The transverse-field Ising model on a ring of 5 with one edge capped, at Γ = 4

With Pauli matrices on 6 sites, H = C − Γ Σ Xᵢ and C = Σ J ZᵢZⱼ over 7 bonds:
J = −1 on 1–2, 1–5, 1–6, 2–3, 2–6, 3–4, 4–5
Bound the lowest energy E₀.

Bounds are rounded outwards (lower ones down, upper ones up), and the values g(b) are rounded down before they are summed. Errors come from the printed bounds.

C is least, −7, in 2 configurations, such as all up. So −7 − 6×4 = −31 ≤ E₀ ≤ −24, the energy with every X = 1. Give each site half of its bonds' energy, of size at most ½Σ|J|. Xᵢ anticommutes with that, so E₀ ≥ −4×√(4² + 1²) − 2×√(4² + 1.5²) ≥ −25.037.

No off-diagonal element is positive, so E₀ ≥ min Hψ/ψ over configurations, for any ψ > 0 (Barta). Take ψ = r^(C/2) with r = 0.879. If flipping site i raises C by 2bᵢ, then Hψ/ψ = Σ g(bᵢ) with g(b) = −b/2 − 4×0.879ᵇ, which is at least −4.217 at b = 3, −4.091 at 2, −4.016 at 1, −4 at 0, −4.051 at −1, −4.178 at −2, −4.39 at −3. The worst configuration at each value of C:
C | configurations | down spins of the worst | Hψ/ψ
−7 | 2 | {} | 2g(3) + 4g(2) ≥ −24.798
−3 | 14 | {4} | 2g(3) + g(2) + 2g(0) + g(−2) ≥ −24.703
−1 | 16 | {1} | 2g(2) + g(1) + 2g(0) + g(−3) ≥ −24.588
1 | 14 | {3,5} | g(2) + 2g(1) + 3g(−2) ≥ −24.657
3 | 16 | {1,4} | g(1) + 2g(0) + 2g(−2) + g(−3) ≥ −24.762
5 | 2 | {1,2,4} | 2g(−1) + 4g(−2) ≥ −24.814
So Barta's bound is E₀ ≥ −24.814.

The eigenvector certifies −24.46548 ≤ E₀ ≤ −24.46547. It has mean X ≈ 0.98, and weight ≈ 0.077 on the 2 minima of C. Optimized Barta and Rayleigh bounds, with sizes counted after symmetry, and errors from that upper end relative to the 0.46547 that it gains below −24:
  log ψ ∝ C (1 parameter): −24.802 (72%) and −24.4624 (0.66%)
  a weight per bond (4 parameters): −24.746 (60%) and −24.4628 (0.57%)
  + ZᵢZⱼ at distance 2 (8 parameters): −24.497 (6.8%) and −24.46545 (<0.01%)
  + all ZᵢZⱼ (9 parameters): −24.479 (2.9%) and −24.46547 (<0.01%)
  + any function of each bᵢ (10 parameters): −24.4691 (0.78%) and −24.46547 (<0.01%)
Minimizing ⟨H⟩ subject only to ⟨O†O⟩ ≥ 0 needs no enumeration. It gives −24.4716 (1.3%; 31 moments) with O spanned by 1 and single Paulis, −24.4716 (1.3%; 52 moments) with bond ZZ too and −24.46549 (<0.01%; 222 moments, 0.1 s) with all bond strings.

The two simple lower bounds at other fields, each retuned:
Γ | anticommutation ≥ | r | Barta ≥ | E₀ ≤
0.25 | −7.17 | 0.36 | −7.16 | −7.08
1 | −9.27 | 0.62 | −9.02 | −8.44
3 | −19.36 | 0.8416 | −19.08 | −18.63
10 | −60.43 | 0.9505 | −60.32 | −60.17